A sum of squares for two coupled anharmonic coordinates

(a) A particle in two dimensions has H = −∇² + V with V = 9x⁴ + 2y⁴ + 2x²y + 4x² (ħ²/2m = 1). E₀ is its lowest energy. Enclose E₀ between a sum of squares and a Gaussian.
(b) As in (a), with V = 9x⁴ + 2y⁴ + 4x²y + 4x².
(c) As in (a), with V = 9x⁴ + 2y⁴ + 9x²y + 4x².

Bounds are rounded outwards (lower ones down, upper ones up). Gaps and percentages come from the rounded numbers as printed.

(a) For any real vector field W, H = ΣAᵢ†Aᵢ + U with Aᵢ = ∂ᵢ + Wᵢ and U = V + div W − |W|². So E₀ ≥ min U.

W = (3x/2, 3y/2) has div W = 3 and |W|² = 9x²/4 + 9y²/4, so
  U = 9x⁴ + 2y⁴ + 2x²y + 7x²/4 − 9y²/4 + 3
    = 9(x² − y²/18 + 1/24)² + (71/36)(y² − 159/284)² + (xy + x)² + 168/71
and E₀ ≥ 168/71 > 2.366.

W = (5x/2, y) has div W = 7/2 and |W|² = 25x²/4 + y², so
  U = 9x⁴ + 2y⁴ + 2x²y − 9x²/4 − y² + 7/2
    = 9(x² + y/9 − 1/8)² + 2(y² − 3/8)² + (7/18)(y + 9/28)² + 1361/448
and E₀ ≥ 1361/448 > 3.037.

W = (14x/5, 6y/5 + 1/5) has div W = 4 and |W|² = 196x²/25 + 36y²/25 + 12y/25 + 1/25, so
  U = 9x⁴ + 2y⁴ + 2x²y − 96x²/25 − 36y²/25 − 12y/25 + 99/25
    = 9(x² + y/9 − 16/75)² + 2(y² − 133/300)² + (2/9)(y − 3/25)² + 28387/9000
and E₀ ≥ 28387/9000 > 3.154.

W = (13x/5, 3x²/5 + 7y/5) has div W = 4 and |W|² = 9x⁴/25 + 42x²y/25 + 169x²/25 + 49y²/25, so
  U = 216x⁴/25 + 2y⁴ + 8x²y/25 − 69x²/25 − 49y²/25 + 4
    = (216/25)(x² + y/54 − 23/144)² + 2(y² − 99/200)² + (23/1350)(y + 3/2)² + 2032/625
and E₀ ≥ 2032/625 > 3.251.

Upper bound. Let ψ² be Gaussian with variances (α, β) and mean (0, y₀), so that its kinetic energy is 1/(4α) + 1/(4β). Here ⟨V⟩ = 27α² + 2y₀⁴ + 12y₀²β + 6β² + 2y₀α + 4α. With α = 5/32, β = 1/4 and y₀ = −1/20, E₀ ≤ (8/5 + 1) + (675/1024 + 30601/80000 − 1/64 + 5/8) < 4.252.

So 3.251 ≤ E₀ ≤ 4.252, a gap of 24% of the zero-point energy. Numerically (uncertified) E₀ ≈ 4.1740. On the same scale the lower bounds 2.366, 3.037, 3.154 and 3.251 miss it by 43%, 27%, 24% and 22%, and the upper by 1.9%.

(b) W = (3x/2, 3y/2) has div W = 3 and |W|² = 9x²/4 + 9y²/4, so
  U = 9x⁴ + 2y⁴ + 4x²y + 7x²/4 − 9y²/4 + 3
    = 9(x² − y²/12 + 7y/72 + 1/24)² + (31/16)(y² + 7y/186 − 39/62)² + (3/2)(xy + 3x/4)² + 5x²/32 + (181/1116)(y + 21/362)² + 6421/2896
and E₀ ≥ 6421/2896 > 2.21.

W = (2x, y) has div W = 3 and |W|² = 4x² + y², so
  U = 9x⁴ + 2y⁴ + 4x²y − y² + 3
    = 9(x² − y²/18 + y/6 − 1/36)² + (71/36)(y² + 3y/71 − 55/142)² + (xy + x/2)² + x²/4 + (35/142)(y + 3/10)² + 107/40
and E₀ ≥ 107/40 > 2.67.

W = (5x/2, y + 1/4) has div W = 7/2 and |W|² = 25x²/4 + y² + y/2 + 1/16, so
  U = 9x⁴ + 2y⁴ + 4x²y − 9x²/4 − y² − y/2 + 55/16
    = 9(x² + 2y/9 − 1/8)² + 2(y² − 3/8)² + y²/18 + 193/64
and E₀ ≥ 193/64 > 3.01.

W = (5x/2, 3x²/2 + 5y/4) has div W = 15/4 and |W|² = 9x⁴/4 + 15x²y/4 + 25x²/4 + 25y²/16, so
  U = 27x⁴/4 + 2y⁴ + x²y/4 − 9x²/4 − 25y²/16 + 15/4
    = (27/4)(x² − y²/54 − 5/27)² + (863/432)(y² − 695/1726)² + (1/4)(xy + x/2)² + 3x²/16 + 176445/55232
and E₀ ≥ 176445/55232 > 3.19.

Upper bound. Here ⟨V⟩ = 27α² + 2y₀⁴ + 12y₀²β + 6β² + 4y₀α + 4α. With α = 3/20, β = 3/10 and y₀ = −1/10, E₀ ≤ (5/3 + 5/6) + (243/400 + 2881/5000 − 3/50 + 3/5) = 42237/10000 < 4.23.

So 3.19 ≤ E₀ ≤ 4.23, a gap of 25% of the zero-point energy. Numerically (uncertified) E₀ ≈ 4.144. On the same scale the lower bounds 2.21, 2.67, 3.01 and 3.19 miss it by 47%, 36%, 27% and 23%, and the upper by 2.1%.

(c) W = (x, y) has div W = 2 and |W|² = x² + y², so
  U = 9x⁴ + 2y⁴ + 9x²y + 3x² − y² + 2
    = 9(x² − y²/4 + y/6 + 1/18)² + (23/16)(y² + 6y/23 − 10/23)² + (9/2)(xy + 2x/3)² + (7/46)(y + 11/21)² + 209/126
and E₀ ≥ 209/126 > 1.65.

W = (2x, y + 1/3) has div W = 3 and |W|² = 4x² + y² + 2y/3 + 1/9, so
  U = 9x⁴ + 2y⁴ + 9x²y − y² − 2y/3 + 26/9
    = 9(x² − y²/9 + 5y/18 − 1/9)² + (17/9)(y² + 5y/34 − 10/17)² + 2(xy + x)² + (9/34)(y + 11/27)² + 337/162
and E₀ ≥ 337/162 > 2.08.

W = (2x, 3x² + 3y/2) has div W = 7/2 and |W|² = 9x⁴ + 9x²y + 4x² + 9y²/4, so
  U = 2y⁴ − 9y²/4 + 7/2
    = 2(y² − 9/16)² + 367/128
and E₀ ≥ 367/128 > 2.86.

Upper bound. Here ⟨V⟩ = 27α² + 2y₀⁴ + 12y₀²β + 6β² + 9y₀α + 4α. With α = 1/6, β = 1/4 and y₀ = −1/4, E₀ ≤ (3/2 + 1) + (3/4 + 73/128 − 3/8 + 2/3) = 1579/384 < 4.12.

So 2.86 ≤ E₀ ≤ 4.12, a gap of 32% of the zero-point energy. Numerically (uncertified) E₀ ≈ 3.968. On the same scale the lower bounds 1.65, 2.08 and 2.86 miss it by 58%, 48% and 28%, and the upper by 3.8%.